A gap from dropping squares of the density: 4 electrons in 3 orbitals of diaziridine with its C–N3 bond stretched to 2.00 Å

Diaziridine (CH₄N₂, SMILES C1NN1, with its heavy atoms numbered from the left), with its C–N3 bond stretched from 1.43 to 2.00 Å. We keep 4 electrons in 3 localized RHF/def2-SVP orbitals, and freeze the other 20. Filled in the mean field: 1 = p(C) − p(N3), 2 = sp(N3). Empty: 3 = σ*(C–N3).
H = Σ h_pq E_pq + ½ Σ (pq|rs) (E_pq E_rs − δ_qr E_ps), where E_pq = a†_p↑ a_q↑ + a†_p↓ a_q↓. It is defined by these rounded integrals, in millihartree, with h_pq = h_qp and (pq|rs) = (qp|rs) = (rs|pq). Any others are small, and are set to zero.
h11 = −1802, h22 = −2304, h33 = −1342, h12 = 8, h13 = −370, h23 = 21
(11|11) = 480, (11|22) = 495, (11|33) = 442, (22|22) = 768, (22|33) = 407, (33|33) = 515
(12|12) = 55, (13|13) = 137, (23|23) = 35
(11|12) = −5, (11|13) = 79, (11|23) = −7, (22|12) = −3, (22|13) = 166, (22|23) = −1, (33|12) = −11, (33|13) = −24, (33|23) = −18
(12|13) = 5, (12|23) = 41, (13|23) = 9

The aim is a proved window on the lowest singlet level, with a gap that comes from an operator below H whose levels can be written down. The exact low levels and their states were computed first, by diagonalization. No proof relies on them, but they were used to pose the problem, and help to choose where to start, which bounds to try or keep and when to stop. A ket such as |u2d⟩ is the normalized, spin-adapted configuration with those occupations n1, n2, …, where u and d are single electrons that raise and lower the running spin by ½ (Condon–Shortley phases, creators in orbital order). Numbers are shown rounded, so 0.00 need not be exactly zero, and bounds are rounded outwards. Any number whose inputs aren't all shown comes from unrounded values, and a list of the lowest or largest may stop within a tie.

Setting up
E₁ ≤ E₂ ≤ … are the levels of H on the 6 singlet configurations of 4 electrons.
Measure energies from ⟨220|H|220⟩ = 2h11 + 2h22 + (11|11) + (22|22) + 4(11|22) − 2(12|12) = −2·1802 − 2·2304 + 480 + 768 + 4·495 − 2·55 = −5094. The mean field of |220⟩, F_pq = h_pq + Σ_r n_r [(pq|rr) − ½(pr|rq)], has F11 = −387, F22 = −601 and F33 = 184, with the rest at most 1 in size.
The diagonal energies:
  |220⟩ at 0
  ⟨u2d|H|u2d⟩ = F33 − F11 − (11|33) + 2(13|13) = 184 + 387 − 442 + 2·137 = 403
  ⟨2ud|H|2ud⟩ = F33 − F22 − (22|33) + 2(23|23) = 184 + 601 − 407 + 2·35 = 448 (sp(N3) → σ*)
  ⟨022|H|022⟩ = 2F33 − 2F11 + (11|11) + (33|33) − 4(11|33) + 2(13|13) = 2·184 + 2·387 + 480 + 515 − 4·442 + 2·137 = 643
  |ud2⟩ at 895, |202⟩ at 1295

A trial state for E₁
Let ψ be the normalized lowest state in a trial space of selected configurations, with the mean μ (an upper bound), the residual r = (H − μ)ψ and the variance σ² = |r|². Select |220⟩. Then μ = 0.0 and σ² = 20200. Adding a configuration f, with residual r and Δ = H_ff − μ, should lower μ by the second-order gain √(Δ²/4 + r²) − Δ/2 ≈ r²/Δ. Each addition cancels its share of σ², but brings new residuals.
Candidates to add:
  |202⟩: r = 35, Δ = 1295, gain 0.95, share 6%
  |022⟩: r = 137, Δ = 643, gain 28, share 93%
Add |022⟩, the best one of these for μ. Then μ = −27.97 and σ² = 1430. Instead, |202⟩ gives μ = −0.9, σ² = 18500. If the first level is E and the second is at least β > μ, then ⟨(H − E)(H − β)⟩ ≥ 0 gives Temple's bound E ≥ μ − σ²/(β − μ), whose last term is the loss.

Dropping every square
For any occupations ν, put ρ_pp = n_p − ν_p and, for p < q, ρ_pq = E_pq + E_qp. With a and b running over these pairs, H = c + Σ u_a ρ_a + W, where W = ½ Σ (a|b) ρ_a ρ_b and u_pq = h_pq + Σ_r [ν_r (pq|rr) − ½(pr|rq)]. Any part of W with a positive definite matrix is a sum of squares and can be dropped, as in Onsager's argument.
Take ν from |220⟩, so that u_pq = F_pq + ½ Σ_r (ν_r − 1)(pr|rq):
  u11 = −387 + ½(480 + 55 − 137) = −188
  u22 = −601 + ½(55 + 768 − 35) = −207
  u33 = 184 + ½(137 + 35 − 515) = 12.5
  u13 = 0 + ½(79 + 41 + 24) = 72
  u12 = −8.5, u23 = 12
There W has the mean ½ Σ (pq|pq)⟨ρ_pq²⟩ = 137 + 35 = 172, so c = −172. The matrix (a|b) is positive definite, by an exact check, so W ≥ 0. That leaves the one-electron operator 618 + Σ u_pq E_pq. Rotating the orbitals to diagonalize u turns its diagonal into −197.3, −221.2 and 36.0. The lowest fillings in this sector:
  220, one singlet: 618 − 2·197.3 − 2·221.2 = −219.0
  121, one singlet: −219.0 + 197.3 + 36.0 = 14.3
  211, one singlet: −219.0 + 221.2 + 36.0 = 38.2
So E₁ ≥ −219 and E₂ ≥ 14. With β = 14, E₁ ≥ −27.97 − 1426/42.0 = −62.0.

Keeping squares within bonds
To keep more, split the orbitals into pieces, and keep back from W some squares within single pieces. Borrow ½ε ρ_pq² for each pair across pieces, with ε the least whole number that makes the rest positive definite given Σ ρ_pp = 0. For such a pair u ρ_pq − ½ε ρ_pq² ≥ −(|u| + ε) m, where m can be n_p + n_q, 2 or 4 − n_p − n_q, and we take these for ν_p + ν_q below, at and above 2. What remains is a sum of independent pieces, whose levels add.
The pieces are (1,3) and orbital 2. With nothing kept, ε = 0 and level 2 is β = −9, with three electrons in (1,3) and one electron in orbital 2. Each round scans a grid of multiples for each square, and a grid of changes to all of them at once. Each row is the best of one scan.
Changing these multiples of squares, with any others as they were (a negative one is borrowed):
  35(ρ13 − 0.4(ρ33 − ρ11))²: ε = 0, β = 55
  10(ρ11 + ρ33)²: ε = 0, β = −4
  25(ρ13 − 0.4(ρ33 − ρ11))² and 50(ρ11 + ρ33)²: ε = 0, β = 90
Keep 25(ρ13 − 0.4(ρ33 − ρ11))² and 50(ρ11 + ρ33)². Level 2 then has three electrons in (1,3) and one electron in orbital 2. Another round finds nothing worth keeping.
Keeping 25(ρ13 − 0.4(ρ33 − ρ11))² + 50(ρ11 + ρ33)², an exact check allows ε = 0. The pairs across pieces take c to −196 and the u_pp to −179.5, −198.5 and 12.5. Each piece's levels, for 0, 1, 2, … electrons:
  (1,3): 575; 254, 487; singlets 26, 323, 507 and triplet 208; 87, 320; 241
  orbital 2: 397; 198.5; 0
The lowest sums that can be a singlet:
  nothing excited: −196 + 26.4 + 0 = −169.6
  three electrons in (1,3) and one electron in orbital 2: −196 + 87 + 198.5 = 89.5
  the second singlet of (1,3): −196 + 322.8 + 0 = 126.8
So E₁ ≥ −170 and E₂ ≥ 89. With β = 89, E₁ ≥ −27.97 − 1426/117 = −40.2.
Keeping the Coulomb terms was also tried, but no try beats the β = −136 of a diagonal bound without them (computed), so it isn't used. Treating the lowest few configurations exactly was also tried, and gives β = 22 in the best try (computed), so it isn't used.

Improving the trial state for E₁
Candidates to add:
  |202⟩ (sp(N3)² → σ*²): r = 0.980·35 − 0.20·55 = 23.3, Δ = 1323, gain 0.41, share 38%
  |u2d⟩: r = 0.20·145.7 = 29.14, Δ = 431, gain 2.0, share 60%
  |ud2⟩: r = −0.980·12.7 + 0.20·36.8 = −5.1, Δ = 923, gain 0.028, share 2%
Add |202⟩ and |u2d⟩, the best two of these for the window. Then μ = −30.609 and σ² = 25.4. So E₁ ≥ −30.6087 − 25.4/119.6 = −30.822.

Result
So E₁ lies in [−30.822, −30.608], a window of 0.214. Diagonalization gives E₁ = −30.6485 and E₂ = 323 (computed).
Temple's loss with each β, for the states with σ² = 1430 and 25.4:
  no squares kept, β = 14: 34 and 0.57
  squares within bonds, β = 89: 12 and 0.21
  the exact E₂, β = 323: 4.1 and 0.072

A second case: one N–H σ bond and two lone pairs of diaziridine

Diaziridine (CH₄N₂, SMILES C1NN1, with its heavy atoms numbered from the left). Bond lengths in Å: N2–H6 1.02. We keep 6 electrons in 4 localized RHF/6-31G orbitals, and freeze the other 18. Filled in the mean field: 1 = σ(N2–H6), 2 = sp(N2), 3 = sp(N3). Empty: 4 = σ*(N2–H6).
Now H has these integrals:
h11 = −3183, h22 = −2859, h33 = −2422, h44 = −2090, h12 = −167, h13 = −24, h14 = −368, h23 = 50, h24 = −30, h34 = −4
(11|11) = 771, (11|22) = 514, (11|33) = 283, (11|44) = 681, (22|22) = 773, (22|33) = 270, (22|44) = 490, (33|33) = 773, (33|44) = 265, (44|44) = 664
(12|12) = 29, (13|13) = 1, (14|14) = 172, (23|23) = 1, (24|24) = 32, (34|34) = 2
(11|12) = 15, (11|13) = −16, (11|14) = 56, (11|24) = 38, (11|34) = 8, (22|12) = 30, (22|13) = −1, (22|14) = 141, (22|24) = −15, (22|34) = 6, (33|12) = −10, (33|13) = 5, (33|14) = 25, (33|24) = −7, (33|34) = −19, (44|12) = 7, (44|13) = −14, (44|14) = 10, (44|24) = 31, (44|34) = 11
(12|14) = 18, (12|23) = 2, (12|24) = 22, (13|14) = 3, (13|24) = −2, (13|34) = −1, (14|23) = −1, (14|24) = −12, (14|34) = −7, (23|24) = 2, (24|34) = 1

The aim is a proved window on the lowest singlet level, with a gap that comes from an operator below H whose levels can be written down. Again the exact levels and states were used to pose the problem, and help to choose where to start, which bounds to try or keep and when to stop.

Setting up
E₁ ≤ E₂ ≤ … are the levels of H on the 10 singlet configurations of 6 electrons.
Measure energies from ⟨2220|H|2220⟩ = 2h11 + 2h22 + 2h33 + (11|11) + (22|22) + (33|33) + 4(11|22) + 4(11|33) + 4(22|33) − 2(12|12) − 2(13|13) − 2(23|23) = −2·3183 − 2·2859 − 2·2422 + 771 + 773 + 773 + 4·514 + 4·283 + 4·270 − 2·29 − 2 − 2 = −10405. The mean field of |2220⟩ has F11 = −848, F22 = −548, F33 = −545, F44 = 576, F12 = −142, F13 = −39 and F23 = 50, with the rest at most 1 in size.
The lowest diagonal energies:
  |2220⟩ at 0
  ⟨2u2d|H|2u2d⟩ = F44 − F22 − (22|44) + 2(24|24) = 576 + 548 − 490 + 2·32 = 698 (sp(N2) → σ*)
  ⟨22ud|H|22ud⟩ = F44 − F33 − (33|44) + 2(34|34) = 576 + 545 − 265 + 2·2 = 860 (sp(N3) → σ*)
  ⟨u22d|H|u22d⟩ = F44 − F11 − (11|44) + 2(14|14) = 576 + 848 − 681 + 2·172 = 1087 (σ → σ*)
  |ud22⟩ at 1617

A trial state for E₁
Select |2220⟩. Then μ = 0.0 and σ² = 31000.
Candidates to add:
  |2022⟩: r = 32, Δ = 1789, gain 0.57, share 3%
  |0222⟩ (σ² → σ*²): r = 172, Δ = 1903, gain 15, share 95%
Add |0222⟩, the best one of these for μ. Then μ = −15.4 and σ² = 2240. Instead, |2022⟩ gives μ = −0.6, σ² = 29900.

Dropping every square
Take ν from |2220⟩, so that u_pq = F_pq + ½ Σ_r (ν_r − 1)(pr|rq):
  u11 = −848 + ½(771 + 29 + 1 − 172) = −533.5
  u22 = −548 + ½(29 + 773 + 1 − 32) = −162.5
  u33 = −545 + ½(1 + 1 + 773 − 2) = −158.5
  u44 = 576 + ½(172 + 32 + 2 − 664) = 347
  u12 = −142 + ½(15 + 30 + 12) = −113.5
  u14 = −1 + ½(56 + 22 − 1 − 10) = 32.5
  u13 = −40, u23 = 49.5, u24 = −15, u34 = −12.5
There W has the mean ½ Σ (pq|pq)⟨ρ_pq²⟩ = 172 + 32 + 2 = 206, so c = −206. The matrix (a|b) is positive definite, by an exact check, so W ≥ 0. That leaves the one-electron operator 1503 + Σ u_pq E_pq. Rotating the orbitals to diagonalize u turns its diagonal into −567.8, −203.6, −85.5 and 349.5. The lowest fillings in this sector:
  2220, one singlet: 1503 − 2·567.8 − 2·203.6 − 2·85.53 = −210.9
  2211, one singlet: −210.9 + 85.5 + 349.5 = 224.1
  2121, one singlet: −210.9 + 203.6 + 349.5 = 342.2
So E₁ ≥ −211 and E₂ ≥ 224. With β = 224, E₁ ≥ −15.4 − 2240/239 = −24.8.

Keeping squares within bonds
The pieces are (1,4), orbital 2 and orbital 3. With nothing kept, ε = 0 and level 2 is β = 84, with three electrons in (1,4) and one electron in orbital 2.
Changing these multiples of squares:
  45(ρ14 − 0.1(ρ44 − ρ11))²: ε = 1, β = 125
  100(ρ11 + ρ44)²: ε = 4, β = 160
  75ρ22²: ε = 1, β = 148
  −50ρ33²: ε = 0, β = 84
  40(ρ14 − 0.1(ρ44 − ρ11))², 50(ρ11 + ρ44)², 50ρ22² and 50ρ33²: ε = 3, β = 208
Keep 40(ρ14 − 0.1(ρ44 − ρ11))², 50(ρ11 + ρ44)², 50ρ22² and 50ρ33². Level 2 then has three electrons in (1,4) and one electron in orbital 2.
Changing these multiples of squares:
  45(ρ14 − 0.1(ρ44 − ρ11))²: ε = 3, β = 213
  25(ρ11 + ρ44)²: ε = 1, β = 195
  25ρ22²: ε = 1, β = 195
  −10ρ33²: ε = 3, β = 208
Keep 45(ρ14 − 0.1(ρ44 − ρ11))². Level 2 then has three electrons in (1,4) and one electron in orbital 2. Another round finds nothing worth keeping.
Keeping 45(ρ14 − 0.1(ρ44 − ρ11))² + 50(ρ11 + ρ44)² + 50ρ22² + 50ρ33², an exact check allows ε = 3. The pairs across pieces take c to −273 and the u_pp to −374, 6.5, −63 and 347. Each piece's levels, for 0, 1, 2, … electrons:
  (1,4): 950; 469, 1194; singlets 83, 904, 1545 and triplet 723; 442, 1167; 896
  orbital 2: 187; 43.5; 0
  orbital 3: 326; 113; 0
The lowest sums that can be a singlet:
  nothing excited: −273 + 83.1 + 0 + 0 = −189.9
  three electrons in (1,4) and one electron in orbital 2: −273 + 442.2 + 43.5 + 0 = 212.7
  three electrons in (1,4) and one electron in orbital 3: −273 + 442.2 + 0 + 113 = 282.2
So E₁ ≥ −190 and E₂ ≥ 212. With β = 212, E₁ ≥ −15.4 − 2240/227 = −25.3.

Keeping the Coulomb terms
For a diagonal bound, keep back C = ½κ Σ (pp|qq) ρ_pp ρ_qq − ½η Σ ρ_pp² from W, and borrow ½ε ρ_pq² for each p < q, with ε large enough that the rest is positive definite given Σ ρ_pp = 0. Since ρ_pq is at most m = 2 − |n_p + n_q − 2| in size, H is at least the diagonal B = c + Σ u_pp ρ_pp + C − Σ |u_pq| m − ½ε Σ m². Scan 21 pairs of κ and η. With β for level 2 of B, these rows have the best pair and some others:
  κ = 0 and η = 0: ε = 0, β = 65.5
  κ = 0.5 and η = 0: ε = 4, β = 164
  κ = 0.5 and η = 5: ε = 3, β = 163
  κ = 0.5 and η = 10: ε = 2.5, β = 160
  κ = 0.5 and η = 20: ε = 2, β = 152
  κ = 0.5 and η = 40: ε = 1, β = 136
  κ = 0.8 and η = 0: ε = 173, β = −444
With κ = 0.5 and η = 0, an exact check allows ε = 4, and B is lowest in this sector for these occupations:
  2220, one singlet: −206 + 0 + 0 − 120 − 24 = −350
  2121, one singlet: −206 + 509.5 + 114.25 − 238 − 16 = 163.75
  2211, one singlet: −206 + 505.5 + 226.75 − 162 − 16 = 348.25
So E₁ ≥ −350 and E₂ ≥ 163. With β = 163, E₁ ≥ −15.4 − 2240/178 = −28.0.

Giving the squares back to the lowest configurations
On |2220⟩, |2u2d⟩, |22ud⟩ and |u22d⟩, B is −350, 164, 348 and 431, whereas H_ff is 0, 698, 860 and 1087. On the rest, B ≥ 889. Of six such sets of lowest configurations that were tried, this one best combines a wide gap with a small matrix.
Let i and j run over a model space, and on the span of the other configurations let H be at least a diagonal matrix with entries b_f > e. Completing the square in their amplitudes folds them into the effective Hamiltonian M_ij = H_ij − Σ_f H_if H_fj/(b_f − e) (Löwdin's partitioning). As H − e has no more negative eigenvalues than M − e, and M falls as e rises, level k is at least the lesser of e and M's k-th eigenvalue.
Fold into |2220⟩, |2u2d⟩, |22ud⟩ and |u22d⟩, with b_f = B_f and e = 580. This e is a round value near the best one, which was found numerically. The largest terms:
  |2202⟩: couplings 2, 0, 42, 1.4; H_ff = 2623, b_f − e = 904
  |2ud2⟩: couplings −1.4, −3, −37, −2; H_ff = 1704, b_f − e = 363.5
  |2022⟩: couplings 32, 64, −2.8, −31; H_ff = 1789, b_f − e = 310
  |u2d2⟩: couplings 9.9, −1, 15, 0; H_ff = 1775, b_f − e = 541.5
  |ud22⟩: couplings 17, 154, −3, 26; H_ff = 1617, b_f − e = 360
  |0222⟩: couplings 172, −25, −4.2, −66; H_ff = 1903, b_f − e = 652
Then:
  M11 = 0 − 172²/652 − 32²/310 − 17²/360 − … = −50
  M22 = 698 − 154²/360 − 64²/310 − 25²/652 − … = 618
  M33 = 860 − 37²/363.5 − 42²/904 − 15²/541.5 − … = 854
  M44 = 1087 − 66²/652 − 31²/310 − 26²/360 − … = 1075
  M14 = −1 + 172·66/652 + 32·31/310 − 17·26/360 + … = 18
M's lower triangle:
  |2220⟩: −50
  |2u2d⟩: −9, 618
  |22ud⟩: 1, −46.6, 853.7
  |u22d⟩: 18, 104, 38, 1075
Its eigenvalues are −50, 585, 861 and 1101. So E₂ ≥ 580. With β = 580, E₁ ≥ −15.42 − 2240/595 = −19.19.

Improving the trial state for E₁
Candidates to add:
  |2022⟩ (sp(N2)² → σ*²): r = 0.996·32 − 0.0893·29 = 29.28, Δ = 1804, gain 0.475, share 38%
  |u2d2⟩ (σ sp(N3) → σ*²): r = 0.996·9.9 + 0.089·62 = 15.4, Δ = 1790, gain 0.13, share 11%
  |ud22⟩ (σ sp(N2) → σ*²): r = 0.996·17 + 0.0893·185 = 33.45, Δ = 1632, gain 0.685, share 50%
Add |2022⟩ and |ud22⟩, the best two of these for the window. Then μ = −16.74 and σ² = 336. So E₁ ≥ −16.74 − 336/597 = −17.31.

Result
So E₁ lies in [−17.31, −16.74], a window of 0.57. Diagonalization gives E₁ = −16.966 and E₂ = 625 (computed).
Temple's loss with each β, for the states with σ² = 2240 and 336:
  no squares kept, β = 224: 9.4 and 1.4
  squares within bonds, β = 212: 9.85 and 1.5
  Coulomb terms, β = 163: 13 and 1.9
  folding, β = 580: 3.8 and 0.56
  the exact E₂, β = 625: 3.5 and 0.52